Weighted clusters for the spin-1 Heisenberg model on the breathing pyrochlore lattice, J = (1, 0.2)

Spins 1 sit on the infinite breathing pyrochlore lattice. Its 3D cell has four sites (A1 to A4), and A2(0,0,1) is A2 shifted by (0,0,1) cells. Each cell's twelve bonds form two symmetry classes:
class 1, J₁ = 1: A1–A2, A1–A3, A1–A4, A2–A3, A2–A4, A3–A4 (making tetrahedra)
class 2, J₂ = 0.2: A1–A2(0,0,1), A1–A3(0,−1,0), A1–A4(−1,0,0), A2–A3(0,−1,−1), A2–A4(−1,0,−1), A3–A4(−1,1,0) (making tetrahedra)
H = Σ J Sᵢ·Sⱼ counts each bond once, with ħ = 1. Bound the ground-state energy per site, e.

Bounds are rounded outwards (lower ones down, upper ones up), and a tiny safety margin can shift even round values. Gaps and percentages come from the printed numbers.

Let c₁, c₂ be the means of ⟨S·S⟩ over each class. Then e = 1.5 c₁ + 0.3 c₂. Adding angular momenta shows 6c₂ ≥ −4 on a tetrahedron (A1, A2(0,0,1), A3(0,−1,0), A4(−1,0,0)) and 6c₁ ≥ −4 on a tetrahedron (A1, A2, A3, A4). Multiplying by 0.05 and 0.25 and summing gives e ≥ −1.2000.

Any state bounds e from above. These repeat a unit along the given cell vectors, perhaps with commuting or disjoint gates on top, so that interval arithmetic can evaluate them on the infinite lattice.
optimized unit | repeated by | e ≤
four unentangled spins | (1,0,0) (0,1,0) (0,0,1) | −0.6 + 10⁻⁶
four spins with 12 commuting gates exp(−iθSᶻSᶻ), one a bond, in local axes | (1,0,0) (0,1,0) (0,0,1) | −0.8777
one 8-site cluster | (1,0,0) (1,−1,1) (0,1,1) | −1.0034
one 8-site cluster joined by two 3-site gates | (1,0,0) (0,1,2) (0,1,0) | −1.0034

For Anderson's cluster bound, spread one cell's total couplings, 6 for c₁ and 1.2 for c₂, over the matching terms in a cluster, to make an operator W. Averaged over its symmetry copies, ⟨W⟩ = 4e in the ground state, so e ≥ λ/4 for its lowest eigenvalue λ. The weights can be tuned, and other terms added with weights that cancel over equivalent places, since neither changes that average. These are six of 34 clusters tried with tuned weights, each the best trade-off of bound and simplicity in its size range, except V, picked as a weaker contrast:
I, a class-1 triangle with one of its ten neighbours: A1, A2, A4, A3(0,−1,−1)
II, A1 with four of its six neighbours: A1, A2, A3, A4, A2(0,0,1)
III, A1 with its six neighbours: A1, A2, A3, A4, A2(0,0,1), A3(0,−1,0), A4(−1,0,0)
IV, A1 with its six neighbours and one further site: A1, A2, A3, A4, A2(0,0,1), A3(0,−1,0), A4(−1,0,0), A1(0,0,1)
V, a class-1 bond with four of its eight neighbours and two further sites: A1, A2, A3, A4, A1(0,0,−1), A2(0,0,1), A3(1,−1,0), A4(−1,1,0)
VI, a class-2 bond with its eight neighbours: A1, A2(0,0,1), A3(0,−1,0), A4(−1,0,0), A2, A1(0,0,1), A3, A4, A3(0,0,1), A4(0,0,1)

The table has certified lower bounds on e, with the number of free weights in brackets. The gap is from a row's best bound to the best trial state's energy, relative to that energy's magnitude, 1.0034.
cluster | sites | bonds by class | equal weights | tuned weights | added pair terms | added four-site terms | gap | seconds
I | 4 | 3+1 | −1.7215 | −1.6960 (1) | −1.6444 (2) | none free | 64% | <0.1
II | 5 | 6+1 | −1.3501 | −1.2849 (3) | −1.2849 (6) | −1.2849 (7) | 28% | 0.1
III | 7 | 6+6 | −1.1501 | −1.0709 (2) | −1.0709 (4) | none free | 6.7% | 0.2
IV | 8 | 7+6 | −1.3939 | −1.0709 (7) | −1.0709 (24) | −1.0709 (69) | 6.7% | 2
V | 8 | 6+4 | −1.2692 | −1.2692 (1) | −1.2692 (2) | −1.2692 (3) | 26% | 0.2
VI | 10 | 12+6 | −1.1141 | −1.0693 (5) | −1.0692 (16) | not run | 6.6% | 12
On VI, tuned weights close 40% of the gap from −1.1141 and added pair terms 0.090%. The 7 sites of III beat the 8 of V by 0.1983.

Number the sites of III from 1 to 7. Each row's terms share its weight evenly.
for | terms | equal weight | mean in a ground state of that W | tuned weight
c₁ | 1–2, 1–3, 1–4 | 3 | −0.667 | 3.85
c₁ | 2–3, 2–4, 3–4 | 3 | −0.667 | 2.15
c₂ | 1–5, 1–6, 1–7 | 0.6 | 0.000 | 0.93
c₂ | 5–6, 5–7, 6–7 | 0.6 | −1.000 | 0.27
Equal weights let c₂ be −1.000 on 5–6 but 0.000 on the equivalent 1–5. Tuning gives these two terms the weights 0.090 and 0.31, and both means become −0.369 in a mixture of the tuned W's lowest states. For total Sᶻ = 0, 1, 2, 3, 4, W's lowest levels are −4.2849, −4.2849, −4.2818, −4.2769, −4.2467, and no other sector goes below the least of them. With these rounded weights, interval Cholesky factorization proves W ≥ −4.2849, so e ≥ −1.0713. The table's −1.0709 comes from a separate certificate, with the weights tuned to seven decimals.

The best lower bound is the table's entry for VI with added pair terms, whose certificate isn't printed. So −1.0692 ≤ e ≤ −1.0034, which is 0.4034 to 0.4692 below the unentangled state's −0.6.
uncertified mean | optimum of cluster VI | best trial state | difference × coefficient in e
c₁ | −0.6409 | −0.6643 | −0.0351
c₂ | −0.3592 | −0.0234 | 0.1007
The last column adds up to 0.0656, which differs from cluster VI's gap of 0.0658 owing to rounding.

Retuning cluster III, without added terms, at other values of J₂ gives these bounds, beside its uncertified means:
J₂ | e ≥ | c₁ | c₂
−0.4 | −1.4168 | −0.57 | 0.94
−0.2 | −1.1477 | −0.60 | 0.83
0 | −1.0001 | −0.67 | 0.00
0.4 | −1.1981 | −0.61 | −0.47
0.6 | −1.3451 | −0.59 | −0.51
1 | −1.6667 | −0.56 | −0.56
Used as a trial state at another J₂, the original ground state has energy e + (1.5 c₂)(J₂ − 0.2), which can't be below that row's bound. Since e ≤ −1.0034, J₂ = 1 gives c₂ ≥ (−1.6667 + 1.0034)/1.2 ≥ −0.553 and J₂ = 0 gives c₂ ≤ (−1.0001 + 1.0034)/(−0.3) ≤ −0.011.